Electrons at fillings 1/9, 3/10 and 1/2 of graphene's N = 1 Landau level, between two metal gates

Spin-polarized electrons on the infinite plane are confined to graphene's N = 1 Landau level, with ν particles per flux quantum. Lengths are in magnetic lengths ℓ, and energies in e²/ℓ. Metal planes lie at distance 0.8 on both sides. The pair potential is v(r) = Σⱼ (−1)ʲ/√(r² + 2.56j²), summed over all integers j, with transform v̂(k) = 2π tanh(0.8k)/k. The level's form factor is F = 1 − (1/4)x, with x = k². We bound ε, the least interaction energy per particle less the uniform mean field, in this projected model.

Bounds are rounded outwards: lower ones and their terms down, and upper ones (the trial states' energies) up. Gaps and percentages come from the printed numbers.

The guiding centres Rⱼ have a structure factor s = ⟨|Σⱼ exp(ik·Rⱼ)|²⟩/N ≥ 0, averaged over angles and without the mean density's peak. Write x = k² and [f] = ∫s f exp(−x/2) dx. A particle has on average aₘ = 2ν − 2(−1)ᵐ + [Lₘ] ≥ 0 partners of relative angular momentum m, with Laguerre's Lₘ(x). The statistics make aₘ = 0 for even m. With U = (1 − (1/4)x)² v̂/(4π), ε = ε₀ + [U]/2, where ε₀ = −½∫U exp(−x/2) dx = −0.1627443, rounded down. Since s ≥ 0, any W ≤ U has [W] ≤ [U]. A certificate is a W whose moment the constraints bound from below. Interval arithmetic proves each inequality for all x > 0.

Those are the pair constraints. For three-fermion operators O, ⟨O†O + OO†⟩ ≥ 0 gives matrix conditions on the same unknowns. T2 is for a pair with odd m and a hole with angular momentum j about it, up to some m + j. Its diagonal is aₘ/4 + [ψ] ≥ 1, where ψ = 2(i!/(i + l)!) xˡ Lᵢ⁽ˡ⁾(x)² exp(−x/2), i = min(m, j) and l = |m − j|. T1 is for three particles, up to some total angular momentum, and starts with 3a₁ + a₃ ≥ 16 − 16/(3ν).

ν = 1/9.
W = 0.2218L₀ + 0.1007L₁ + 0.0485L₂ + 0.0122L₃ + 0.0036L₄ + 0.0011L₅ = 0.3879 − 0.2542x + 0.1177x²/2 − 0.0376x³/6 + 0.0091x⁴/24 − 0.0011x⁵/120 ≤ U

x | 0.5 | 1.1 | 2 | 4.9 | 7 | 12.9
U | 0.2773 | 0.1717 | 0.0717 | 0.0108 | 0.1033 | 0.6848
W | 0.2748 | 0.1717 | 0.0705 | 0.0107 | 0.0990 | 0.6747

So [W] = 0.3198 − 0.7758ν + 0.1007a₁ + 0.0122a₃ + 0.0011a₅, and ε ≥ −0.1627443 + 0.1168000 = −0.0459443.

ν = 3/10. Use T2 for m = 1 and j = 2, with ψ = x(2 − x)² exp(−x/2). The optimum with pair constraints alone violates it, with a₁/4 + [ψ] = 0.909.
W = 0.1883L₀ + 0.0833L₁ + 0.0325L₂ + 0.0031L₃ + 0.0096ψ = 0.3072 − 0.1576x + 0.0418x²/2 − 0.0031x³/6 + 0.0096ψ ≤ U

x | 0.5 | 1 | 2.1 | 4 | 5.6 | 7 | 11 | 15
U | 0.2773 | 0.1868 | 0.0639 | 0 | 0.0323 | 0.1033 | 0.4571 | 0.9723
W | 0.2420 | 0.1758 | 0.0637 | −0.0011 | 0.0317 | 0.1016 | 0.4498 | 0.9154

So [W] = 0.2784 − 0.6144ν + 0.0809a₁ + 0.0031a₃ + 0.0096(a₁/4 + [ψ] − 1), and ε ≥ −0.16275 + 0.04704 = −0.11571.

ν = 1/2. Use T2 for m = 1 and j = 4, with ψ = (1/12)x³(4 − x)² exp(−x/2). The optimum with pair constraints alone violates it, with a₁/4 + [ψ] = 0.571.
W = 0.1955L₀ + 0.113225L₁ + 0.0454L₂ + 0.0348L₃ + 0.0123L₄ − 0.0013L₆ + 0.0353ψ = 0.399925 − 0.349825x + 0.2041x²/2 − 0.058x³/6 − 0.0072x⁴/24 + 0.0078x⁵/120 − 0.0013x⁶/720 + 0.0353ψ ≤ U

x | 0.5 | 1 | 2 | 3 | 4 | 5.5 | 7 | 10
U | 0.2773 | 0.1868 | 0.0717 | 0.0159 | 0 | 0.0286 | 0.1033 | 0.3513
W | 0.2528 | 0.1583 | 0.0629 | 0.0158 | −0.0029 | 0.0276 | 0.0699 | −0.1520

So [W] = 0.028725 + 0.0353(a₁/4 + [ψ] − 1) + 0.0348(3a₁ + a₃ − 16/3), and ε ≥ −0.16275 + 0.01436 = −0.14839.

Upper bounds come from Hartree–Fock states. Uniform occupation gives νε₀, and each density wave adds its direct energy less its exchange. Laughlin's 1/p state has aₘ = 0 for m < p, so its energy is at most the largest that the constraints then allow. Each crystal starts as named and is iterated towards self-consistency, which changes its pattern where marked. One crystal that converged poorly, and one with nearly the same aₘ as another, are left out.

State | ν = 1/9 | ν = 3/10 | ν = 1/2
uniform occupation | −0.018082 | −0.0488 | −0.0813
stripes | −0.041264 (period 4.8) | −0.0894 (period 4) | −0.1161 (period 3.8)
triangular Wigner crystal | −0.044390 | −0.1018 | −0.1199
Laughlin fluid | −0.044164 (1/9) | −0.0964 (1/3 with quasiholes) | –
triangular crystal of 2-particle bubbles | – | −0.0664 | −0.1114
triangular crystal of 3-particle bubbles | – | – | −0.1095 (partly rearranged)
domains of Laughlin's 1/3 and 2/3 | – | – | −0.1052

Optimized lower bounds follow, first from the pair constraints up to a given m, and last with one group of them left out.

Constraints | ν = 1/9 | ν = 3/10 | ν = 1/2 | Time
s ≥ 0 alone | −0.162745 | −0.1628 | −0.1628 | –
m ≤ 1 | −0.115466 | −0.1480 | −0.1628 | 0.03 s
m ≤ 3 | −0.052066 | −0.1168 | −0.1628 | 0.04 s
m ≤ 5 | −0.045820 | −0.1163 | −0.1628 | 0.04 s
m ≤ 7 | −0.044729 | −0.1160 | −0.1586 | 0.04 s
m ≤ 11 | −0.044452 | −0.1159 | −0.1584 | 0.06 s
m ≤ 15 | −0.044440 | −0.1158 | −0.1584 | 0.09 s
m ≤ 19 | −0.044440 | −0.1158 | −0.1584 | 0.09 s
pairs and T1 to 15 | −0.044440 | −0.1158 | −0.1477 | 0.2 s
pairs and T2 to 4 | −0.044440 | −0.1152 | −0.1570 | 0.1 s
pairs and T2 to 10 | −0.044440 | −0.1123 | −0.1403 | 0.3 s
pairs and T1 to 15 and T2 to 16 | −0.044440 | −0.1119 | −0.1396 | 1.2 s
m ≤ 19 without the statistics' zeros | −0.044440 | −0.1160 | −0.1610 | –
m ≤ 19 without aₘ ≥ 0 | −0.155268 | −0.1569 | −0.1586 | –

With gaps relative to the best trial state's gain over uniform occupation:
At ν = 1/9, −0.044440 ≤ ε ≤ −0.044390 (0.19%); T1 and T2 add nothing visible to the pair constraints.
At ν = 3/10, −0.1119 ≤ ε ≤ −0.1018 (19%); T1 and T2 close 28% of the gap that pairs leave.
At ν = 1/2, −0.1396 ≤ ε ≤ −0.1199 (51%); T1 and T2 close 49% of the gap that pairs leave.

The first amplitudes at the relaxations' optima are uncertified, and 0 means under 0.0005.

m | 1 | 3 | 5 | 7
pseudopotential Vₘ | 0.103 | 0.0135 | 0.00199 | 0.000412
ν = 1/9: aₘ with pair constraints | 0 | 0 | 0 | 0
with T1 and T2 | 0 | 0 | 0 | 0
in the best trial state | 0 | 0.0006 | 0.01 | 0.06
ν = 3/10: aₘ with pair constraints | 0 | 0 | 3.73 | 2.56
with T1 and T2 | 0 | 0.74 | 2.82 | 1.53
in the best trial state | 0.17 | 1.05 | 1.92 | 1.69
ν = 1/2: aₘ with pair constraints | 0.17 | 4.63 | 1.61 | 0
with T1 and T2 | 0.71 | 3.20 | 2.05 | 1.23
in the best trial state | 1.17 | 2.58 | 1.99 | 1.50